Cutting a C₁₈H₁₂ hydrocarbon with four hexagons into fragments: lower bounds in the Hubbard model

The molecule is C₁₈H₁₂, with the SMILES C=C1C=C2C=CC3=C4C(=CC=C3)C=CC(=C24)C1=C. Its 18 carbons, numbered in that order, have one π orbital each, and the 21 bonds are 1–2–…–12, 13–14–15–16, 17–18, 2–17, 4–16, 7–12, 8–16, 9–13 and 15–17. The Hamiltonian is H = −Σ tᵢⱼhᵢⱼ + U Σ nᵢ↑nᵢ↓, where hᵢⱼ = Σσ (c†ᵢσ cⱼσ + h.c.) hops along a bond. The hopping tᵢⱼ is 1.1 on 1–2, 3–4, 5–6 and 17–18, 0.9 on 2–3, 2–17, 4–5, 4–16, 6–7 and 15–17, and 1 on the other bonds, with U = 4.

We bound E₀, the lowest energy of this finite lattice model with 18 π electrons, using interacting pieces of at most six atoms.

Bounds are rounded outwards (lower ones down, upper ones up), unless marked “about”. Gaps and percentages come from the printed numbers.

From above, the best determinant found, which breaks spin symmetry with |n↑ − n↓| up to 0.85, gives −9.539 and a matrix-product state of bond dimension 200 gives E₀ ≤ −11.658, with a hopping energy of −19.8. For a lower bound, put xᵢ = nᵢ − 1 and qᵢ = xᵢ²/2. Since Σxᵢ = 0, the on-site terms equal 4Σqᵢ. If H is cut into pieces, E₀ is at least the sum of their lowest eigenvalues, each taken over all electron numbers N and spins S (Anderson's bound).

Start with the bonds. Each term is shared equally among those of the 21 pieces that contain it. Like pieces share a row.

piece | how many | N, S | energy ≥
−1.1h₁₂ + 4q₁ + (4/3)q₂ | 2 | 2, 0 | −1.2392
−0.9h₂₃ + (4/3)q₂ + 2q₃ | 3 | 2, 0 | −1.1503
−0.9h₂,₁₇ + (4/3)(q₂ + q₁₇) | 3 | 2, 0 | −1.2529
−1.1h₃₄ + 2q₃ + (4/3)q₄ | 1 | 2, 0 | −1.5193
−1.1h₅₆ + 2(q₅ + q₆) | 1 | 2, 0 | −1.4167
−h₇₈ + (4/3)(q₇ + q₈) | 4 | 2, 0 | −1.4416
−h₇,₁₂ + (4/3)q₇ + 2q₁₂ | 4 | 2, 0 | −1.3334
−h₁₀,₁₁ + 2(q₁₀ + q₁₁) | 3 | 2, 0 | −1.2361

So E₀ ≥ −2×1.2392 − 3×1.1503 − 3×1.2529 − 1.5193 − 1.4167 − 4×1.4416 − 4×1.3334 − 3×1.2361 = −27.4323. The pieces' ground states disagree: ⟨q₂⟩ is 0.120 in {1, 2} but 0.163 in {2, 17} (the trial state has 0.117). Moving a little of a term to the piece where it contributes the higher energy raises the sum.

The next table tunes the shares, then adds a free-electron piece that spans the whole graph (its minimum is −Σ|one-electron levels|), and then lets overlapping pieces trade terms Sᵢ·Sⱼ, xᵢxⱼ and longer hops that cancel in the sum. A piece that lies inside a larger one is dropped. A linking piece is a bond that those rings miss, with its neighbours if that makes at most six.

pieces | how many | atoms in each | equal | tuned | free piece | trades | gap/hopping energy | seconds
bonds | 21 | 2 | −27.44 | −27.33 | −20.28 | −20.28 | 44% | 3.1
stars (an atom and its neighbours) | 16 | 3–4 | −16.18 | −13.89 | −13.89 | −13.79 | 11% | 3.7
connected triples | 32 | 3 | −18.41 | −16.55 | −16.07 | −16.02 | 22% | 8.9
hexagons with linking pieces | 6 | 4–6 | −15.23 | −14.20 | −14.14 | −14.05 | 12% | 12
connected sets of four | 56 | 4 | −18.19 | −13.66 | −13.66 | −13.27 | 8.1% | 78
bonds with all their neighbours | 19 | 4–6 | −15.78 | −13.24 | −13.24 | −12.80 | 5.8% | 58

For the bonds with all their neighbours, the three steps remove 62%, 0% and 11% of the equal shares' gap. The stars end above the hexagons with linking pieces, although the latter have up to six atoms. Without the free piece, the tuned bonds do worse than simply dropping U, which gives about −24.66.

Here is a whole certificate on the stars, with the shares from the column “tuned” rounded. A piece's slack is its mean in the trial state less its bound.

piece | copies | N, S | energy ≥ | slack
−1.1h₁₂ − 0.7h₂₃ − 0.5h₂,₁₇ + 4(q₁ + q₂) + 0.2q₃ | 1 | 4, 1 | −1.474 | 0.127
−0.2(h₂₃ + h₃₄) + 2q₃ + 0.1q₄ | 1 | 3, 1/2 | −0.242 | 0.084
−0.4h₂,₁₇ − 0.5h₁₅,₁₇ − 1.1h₁₇,₁₈ + 4(q₁₇ + q₁₈) | 1 | tie, 3 to 5 electrons | −1.237 | 0.051
−0.9h₃₄ − 0.5(h₄₅ + h₄,₁₆) + 1.8q₃ + 4q₄ | 1 | tie, 3 to 5 electrons | −1.255 | 0.166
−0.4h₄₅ − 0.5h₅₆ − 0.1q₄ + 3.1q₅ + 0.8q₆ | 1 | 3, 1/2 | −0.629 | 0.103
−0.4h₄,₁₆ − 0.5(h₈,₁₆ + h₁₅,₁₆) + 0.1q₈ + 0.2q₁₅ + 3.7q₁₆ | 1 | 4, 1 | −0.907 | 0.210
−0.6h₅₆ − 0.4h₆₇ + 0.9q₅ + 3.2q₆ − 0.1q₇ | 1 | 2, 0 or 4, 0 | −0.741 | 0.103
−0.5(h₆₇ + h₇₈) − 0.7h₇,₁₂ + 4.2q₇ + 0.8q₁₂ | 1 | tie, 3 to 5 electrons | −1.095 | 0.222
−0.5(h₇₈ + h₈₉ + h₈,₁₆) + 4q₈ + 0.2q₁₆ | 1 | tie, 3 to 5 electrons | −0.977 | 0.205
−0.3h₇,₁₂ − 0.4h₁₁,₁₂ − 0.1q₇ + 0.3q₁₁ + 2.7q₁₂ | 1 | 2, 0 or 4, 0 | −0.513 | 0.118
−0.5h₈₉ − 0.7h₉,₁₀ − 0.6h₉,₁₃ − 0.1q₈ + 4.2q₉ + 0.7q₁₀ + 0.3q₁₃ | 1 | 3, 1/2 or 5, 1/2 | −1.187 | 0.228
−0.3h₉,₁₀ − 0.4h₁₀,₁₁ − 0.1q₉ + 2.5q₁₀ + 0.3q₁₁ | 1 | 2, 0 or 4, 0 | −0.535 | 0.107
−0.4(h₉,₁₃ + h₁₃,₁₄) − 0.1q₉ + 2.8q₁₃ + 0.5q₁₄ | 1 | 3, 1/2 | −0.581 | 0.120
−0.6(h₁₀,₁₁ + h₁₁,₁₂) + 0.8q₁₀ + 3.4q₁₁ + 0.5q₁₂ | 1 | 3, 1/2 | −0.886 | 0.142
−0.6h₁₃,₁₄ − 0.4h₁₄,₁₅ + 0.9q₁₃ + 3.1q₁₄ − 0.1q₁₅ | 1 | 2, 0 or 4, 0 | −0.752 | 0.123
−0.6h₁₄,₁₅ − 0.5h₁₅,₁₆ − 0.4h₁₅,₁₇ + 0.4q₁₄ + 3.9q₁₅ + 0.1q₁₆ | 1 | 4, 1 | −0.967 | 0.211

So E₀ ≥ −1.474 − 0.242 − 1.237 − 1.255 − 0.629 − 0.907 − 0.741 − 1.095 − 0.977 − 0.513 − 1.187 − 0.535 − 0.581 − 0.886 − 0.752 − 0.967 = −13.978. The slacks add up to 2.320, which is this certificate's gap, and 10% of that lies in the piece on {8, 9, 10, 13}. The best entry in the table of all the cuts gives −12.80 ≤ E₀ ≤ −11.658.